Is there a gap in a qutrit chain with the moves 01 ↔ 10, 11 ↔ 20 and 12 ↔ 21?

Each site of an infinite chain has the states |0⟩, |1⟩, |2⟩, and H = Σhᵢ, where hᵢ acts on 2 consecutive sites as 2P₁ + 3P₂ + 2P₃ + P₄, with orthogonal projectors on
P₁: 3|01⟩ + |10⟩
P₂: |11⟩ − 3|20⟩
P₃: |12⟩ − 2|21⟩
P₄: |02⟩
Bound Δ, the infimum of the positive spectrum over all finite defects and domain walls between zero-energy states.

All bounds are rounded outwards (lower ones down, upper ones up). The percentage width comes from the printed bounds, as does the percentage after “at least”, which is rounded down.

The moves conserve the count N(1) + 2N(2). Up to period 3, the repeating patterns on which no term acts are 0 and 2.

Upper bounds. H maps a finite defect in such patterns only to other shapes and positions of it, and any positive level among these is at least Δ (z is the Bloch phase per step, tried at ±1). A search of hundreds of defects for low levels gave these examples:
- …000 1 000… only hops, in steps of 1. On it 5H = 10 + 3z + 3z⁻¹. At z = −1 this is 4/5.
- …222 1 222… only hops, in steps of 1. On it 5H = 10 − 4z − 4z⁻¹. At z = 1 this is 2/5.

On 3 sites, h₁+h₂ splits the strings on which it acts into connected classes:
001 010 100: [[9,3,0], [3,10,3], [0,3,1]]/5, eigenvalues 0, 7/5, 13/5
002 (and 1 more with this spectrum): 1
011 020 101 110 200: [[21,−9,6,0,0], [−9,37,0,0,0], [6,0,20,6,0], [0,0,6,5,−9], [0,0,0,−9,27]]/10, eigenvalues 0.000773, 1.35, 2.44, 3.07, …
012 021 102: [[11,−4,3], [−4,13,0], [3,0,6]]/5, characteristic polynomial 25x³ − 150x² + 262x − 129, eigenvalues 0.839, 1.87, 3.29
111 120 201 210: [[6,−9,−9,0], [−9,31,0,−8], [−9,0,45,6], [0,−8,6,18]]/10, characteristic polynomial 2500x⁴ − 25000x³ + 76625x² − 70050x + 7938, eigenvalues 0.131, 1.36, 3.70, 4.81
112 121 202 211 220: [[7,−8,−9,0,0], [−8,20,0,−8,0], [−9,0,37,0,0], [0,−8,0,19,−9], [0,0,0,−9,27]]/10, characteristic polynomial 1250x⁵ − 13750x⁴ + 53825x³ − 87525x² + 49602x − 2592, eigenvalues 0.0580, 1.07, 2.44, 3.45, …
122 212 221: [[2,−4,0], [−4,10,−4], [0,−4,8]]/5, eigenvalues 0, 6/5, 14/5

A short certificate, checked exactly, is M = 0.13{h₁,h₂} + 0.42{h₂,h₃} + 0.45{h₃,h₄} + 0.5{h₁,h₃} + 0.5{h₂,h₄} + {h₁,h₄} + ΣᵢΣ_P aᵢ(P) g(P) Pᵢ ≥ 0, where h = Σg(P) P:
projector | g | a₁, a₂, a₃, a₄ | g − Σa
P₁ | 2 | 0.05, 0.75, 0.5, 0.38 | 0.32
P₂ | 3 | 0.55, 0.75, 1.05, 0.33 | 0.32
P₃ | 2 | 0.1, 0.51, 0.75, 0.32 | 0.32
P₄ | 1 | 0.1, 0.2, 0.3, 0.08 | 0.32
The anticommutators have total weight 1 at each distance up to 3, as in H², and farther terms commute and have products ≥ 0. So the translates of M add up to at most H² − 0.32H, and Δ ≥ 0.32.

Lower bounds. Let εₘ be the least nonzero level of m consecutive terms with open ends. Terms more than 1 apart commute, so their products are ≥ 0, and ‖h‖ ≤ 3. Squaring the block and adding its translates, as Knabe did, then gives Δ ≥ (mεₘ − 3)/(m − 1), which no length below makes positive. More flexibly, a semidefinite program makes Σᵢⱼhᵢhⱼ/(m − |i − j|) − γΣhᵢ/m + Y⊗1 − 1⊗Y ≥ 0 on the block, where Y acts on the excited states of m − 1 terms, within each class of strings that they connect. Over all translates Y cancels and only distant products are missing, so H² ≥ γH and Δ ≥ γ.
m | largest matrix | εₘ ≥ | in the class of | unknowns in Y | γ | seconds
2 | 5 | 0.000773 | 011 | 4 | fails (≈ −1.6) | 0.03
3 | 12 | 0.000775 | 0011 | 54 | 0.399999 | 0.08
4 | 30 | 0.000774 | 00011 | – | not run | 0.02
5 | 76 | 0.000774 | 000011 | – | not run | 0.05
6 | 196 | 0.000774 | 0000011 | – | not run | 0.2

What mattered at m = 3. Each version of that inequality is limited by a worst block state (uncertified), whose products at distance 0, 1, … add up to about the best γ, in units of its energy. With Y = 0 it has 42, 57, 1% of its energy on successive terms, whereas Y forces equal shares.
version | % of its energy in the leading parts of h | products by distance | γ
Y = 0 | P₁: 58, P₂: 36, P₃: 5, P₄: 1 | 2.358, −3.364, 0.066 | none
no products beyond distance 1 | P₁: 46, P₃: 26, P₂: 25, P₄: 3 | 2.217, −2.378 | none
full | P₃: 100 | 2.000, −1.600, ≈0 | 0.399999

So 0.399999 ≤ Δ ≤ 2/5, a width of under 0.001% of the upper bound. The level ε₆ ≤ 0.000775, with 73, 27, <1, ≈0, ≈0, ≈0% of its energy on successive terms, lies at least 99% below Δ: the ends put it inside the bulk gap.